Bazley's projection for a perturbed oscillator in two dimensions

(a) A particle in two dimensions has H = −∇² + V with V = V₀ + P, V₀ = 4r² and P = 6r⁴/(r² + 1) (ħ²/2m = 1). E₀ is its lowest energy with angular momentum ℓ = 2. Bound E₀ from below using only matrix elements of 1/P.
(b) As in (a), with P = 6r⁴/(r² + 4).

Bounds are rounded outwards (lower ones down, upper ones up). Gaps and percentages come from the rounded numbers as printed.

(a) Writing ψ = r²e^(2iθ)f(r) makes f a radial function in 6 dimensions, with ∇²f = f″ + 5f′/r and weight r⁵.

With V₀ alone the levels are eₙ = 2(4n + 6), so E₀ ≥ 12. As P > 0, Cauchy–Schwarz gives P ≥ Σ|φᵢ⟩(M⁻¹)ᵢⱼ⟨φⱼ| over the first few eigenfunctions, with Mᵢⱼ = (φᵢ, φⱼ/P). This leaves all other levels unmoved. Here 1/P = 1/(6r²) + 1/(6r⁴). In units of ‖φ₀‖², integrals are averages over e^(−2r²), with ⟨rⁿ⁺²⟩/⟨rⁿ⟩ = (n + 6)/4.

Start with φ₀ = e^(−r²):
  M₀₀ = ⟨1/(6r⁴) + 1/(6r²)⟩ = 1/3 + 1/6 = 1/2
The lowest level moves to 12 + 2 = 14, which is under e₁ = 20 and so bounds E₀.

Add φ₁ = (1 − 2r²/3)e^(−r²), of energy 20 and squared norm 1/3:
  M₀₁ = ⟨1/(6r⁴) + 1/(18r²) − 1/9⟩ = 1/3 + 1/18 − 1/9 = 5/18
  M₁₁ = ⟨1/(6r⁴) − 1/(18r²) − 4/27 + 2r²/27⟩ = 1/3 − 1/18 − 4/27 + 1/9 = 13/54
On this span the operator is diag(e) + M⁻¹diag(‖φ‖²) = [[123/7, −15/7], [−45/7, 167/7]]. Its characteristic equation 7E² − 290E + 2838 = 0 has no root below 15.85, which is under e₂ = 28 and so bounds E₀.

Add φ₂ = (1 − 4r²/3 + r⁴/3)e^(−r²), of energy 28 and squared norm 1/6:
  M₀₂ = ⟨1/(6r⁴) − 1/(18r²) − 1/6 + r²/18⟩ = 1/3 − 1/18 − 1/6 + 1/12 = 7/36
  M₁₂ = ⟨1/(6r⁴) − 1/(6r²) − 7/54 + r²/6 − r⁴/27⟩ = 1/3 − 1/6 − 7/54 + 1/4 − 1/9 = 19/108
  M₂₂ = ⟨1/(6r⁴) − 5/(18r²) − 1/27 + 7r²/27 − 7r⁴/54 + r⁶/54⟩ = 1/3 − 5/18 − 1/27 + 7/18 − 7/18 + 5/36 = 17/108
On this span the operator is diag(e) + M⁻¹diag(‖φ‖²) = [[759/43, −111/43, 12/43], [−333/43, 1337/43, −198/43], [72/43, −396/43, 1456/43]]. Its characteristic equation 43E³ − 3552E² + 91868E − 738888 = 0 has no root below 16.199, which is under e₃ = 36 and so bounds E₀.

Upper bound. Take f = (1 + r²)φ with φ = e^(−2r²), where the prefactor cancels the denominator of P. Averaging over the normalized φ², ⟨rⁿ⁺²⟩/⟨rⁿ⟩ = (n + 6)/8, so ⟨r²⟩ = 3/4, ⟨r⁴⟩ = 3/4 and ⟨r⁶⟩ = 15/16. Then
  norm = ⟨r⁴ + 2r² + 1⟩ = 3/4 + 3/2 + 1 = 13/4
  kinetic = ⟨16r⁶ + 16r⁴ + 4r²⟩ = 15 + 12 + 3 = 30
  potential = ⟨10r⁶ + 14r⁴ + 4r²⟩ = 75/8 + 21/2 + 3 = 183/8
and E₀ ≤ (30 + 183/8)/(13/4) = 423/26 < 16.270.

So 16.199 ≤ E₀ ≤ 16.270, a gap of 1.7% of the shift that P causes (4.22). Numerically (uncertified) E₀ ≈ 16.2218. On the same scale the lower bounds 12.000, 14.000, 15.850 and 16.199 miss it by 100%, 53%, 8.8% and 0.54%, and the upper by 1.1%.

(b) With V₀ alone the levels are eₙ = 2(4n + 6), so E₀ ≥ 12. Here 1/P = 1/(6r²) + 2/(3r⁴).

Start with φ₀ = e^(−r²):
  M₀₀ = ⟨2/(3r⁴) + 1/(6r²)⟩ = 4/3 + 1/6 = 3/2
The lowest level moves to 12 + 2/3 = 38/3, which is under e₁ = 20 and so bounds E₀.

Add φ₁ = (1 − 2r²/3)e^(−r²), of energy 20 and squared norm 1/3:
  M₀₁ = ⟨2/(3r⁴) − 5/(18r²) − 1/9⟩ = 4/3 − 5/18 − 1/9 = 17/18
  M₁₁ = ⟨2/(3r⁴) − 13/(18r²) + 2/27 + 2r²/27⟩ = 4/3 − 13/18 + 2/27 + 1/9 = 43/54
On this span the operator is diag(e) + M⁻¹diag(‖φ‖²) = [[717/49, −51/49], [−153/49, 1061/49]]. Its characteristic equation 49E² − 1778E + 15366 = 0 has no root below 14.196, which is under e₂ = 28 and so bounds E₀.

Add φ₂ = (1 − 4r²/3 + r⁴/3)e^(−r²), of energy 28 and squared norm 1/6:
  M₀₂ = ⟨2/(3r⁴) − 13/(18r²) + r²/18⟩ = 4/3 − 13/18 + 1/12 = 25/36
  M₁₂ = ⟨2/(3r⁴) − 7/(6r²) + 13/27 + r²/18 − r⁴/27⟩ = 4/3 − 7/6 + 13/27 + 1/12 − 1/9 = 67/108
  M₂₂ = ⟨2/(3r⁴) − 29/(18r²) + 32/27 − 5r²/27 − 2r⁴/27 + r⁶/54⟩ = 4/3 − 29/18 + 32/27 − 5/18 − 2/9 + 5/36 = 59/108
On this span the operator is diag(e) + M⁻¹diag(‖φ‖²) = [[9183/619, −993/619, 192/619], [−2979/619, 16313/619, −1602/619], [1152/619, −3204/619, 19096/619]]. Its characteristic equation 619E³ − 44592E² + 1015124E − 7195560 = 0 has no root below 14.199, which is under e₃ = 36 and so bounds E₀.

Upper bound. Take f = (4 + r²)φ with φ = e^(−3r²/2), where the prefactor cancels the denominator of P. Averaging over the normalized φ², ⟨rⁿ⁺²⟩/⟨rⁿ⟩ = (n + 6)/6, so ⟨r²⟩ = 1, ⟨r⁴⟩ = 4/3 and ⟨r⁶⟩ = 20/9. Then
  norm = ⟨r⁴ + 8r² + 16⟩ = 4/3 + 8 + 16 = 76/3
  kinetic = ⟨9r⁶ + 60r⁴ + 100r²⟩ = 20 + 80 + 100 = 200
  potential = ⟨10r⁶ + 56r⁴ + 64r²⟩ = 200/9 + 224/3 + 64 = 1448/9
and E₀ ≤ (200 + 1448/9)/(76/3) = 812/57 < 14.2457.

So 14.1990 ≤ E₀ ≤ 14.2457, a gap of 2.1% of the shift that P causes (2.24). Numerically (uncertified) E₀ ≈ 14.24236. On the same scale the lower bounds 12.0000, 12.6666, 14.1960 and 14.1990 miss it by 100%, 70%, 2.1% and 1.9%, and the upper by 0.15%.